Borromean windows of AAAAAA and its parts, in barrier-ringed wells

Particles move in the three-dimensional continuum at zero total momentum, with H = Σkᵢpᵢ² + gΣxᵢⱼ v(rᵢⱼ), p = −i∇ and v(r) = −exp(−r²) + 0.3 exp(−(r/2)²). Here k = ħ²/2m is 1/2 for A, and x is 1 for AA. Like particles are bosons. For AAA, AAAA, AAAAA and AAAAAA, numbered as written, bound the critical g above which H has negative spectrum. Which can be bound while none of their parts is?

Bounds are rounded outwards (lower ones down, upper ones up), which can only narrow a proved window. The table's ratios come from the printed bounds, and are also rounded outwards.

Counting nodes at zero energy shows that p² + gv first binds at g₀ ∈ [8.9724, 8.9725]. So a pair binds at g₀(kᵢ + kⱼ)/x, which is in [8.972, 8.973] for AA.
If the kinetic energy T is at least Σaᵢⱼpᵢⱼ², with each pᵢⱼ conjugate to rᵢⱼ, then H ≥ 0 for g ≤ g₀ min(a/x). The naive shares (kᵢ + kⱼ)/(number of bodies − 1) drop each pair's overall motion, and Hall and Post's (kᵢ + kⱼ)(mᵢ + mⱼ)/Σm do not. Shares and their equations are exact rationals, used unrounded, and decimals of a/x are rounded down. In the other direction, a trial state has negative energy above g = ⟨T⟩/⟨−Σxv⟩.

AAA. For AA, the naive a/x = 1/2 gives 4.486, and Hall and Post's 2/3 gives 5.981.

AAAA. For AA, the naive a/x = 1/3 gives 2.990, and Hall and Post's 1/2 gives 4.486.

AAAAA. For AA, the naive a/x = 1/4 gives 2.243, and Hall and Post's 2/5 gives 3.588.

AAAAAA. For AA, the naive a/x = 1/5 gives 1.794, and Hall and Post's 1/3 gives 2.990.

Sums of correlated Gaussians (their number and time in brackets) give upper bounds. The last column is the critical g relative to the g at which one of the cluster's pairs first binds, so it is at most 1.
cluster | critical g ≥ | ≤, small basis | ≤, large basis | ratio
AAA | 5.981 | 6.277 (8, 0.2 s) | 6.277 (32, 2.2 s) | [0.666, 0.700]
AAAA | 4.486 | 4.771 (6, 0.5 s) | 4.771 (28, 12 s) | [0.499, 0.532]
AAAAA | 3.588 | 3.843 (5, 4.3 s) | 3.843 (12, 27 s) | [0.399, 0.429]
AAAAAA | 2.990 | 3.215 (4, 55 s) | 3.215 (7, 130 s) | [0.333, 0.359]
AAA is bound with no bound part for 6.277 < g ≤ 8.972. AAAA is bound with no bound part for 4.771 < g ≤ 5.981. AAAAA is bound with no bound part for 3.843 < g ≤ 4.486. AAAAAA is bound with no bound part for 3.215 < g ≤ 3.588.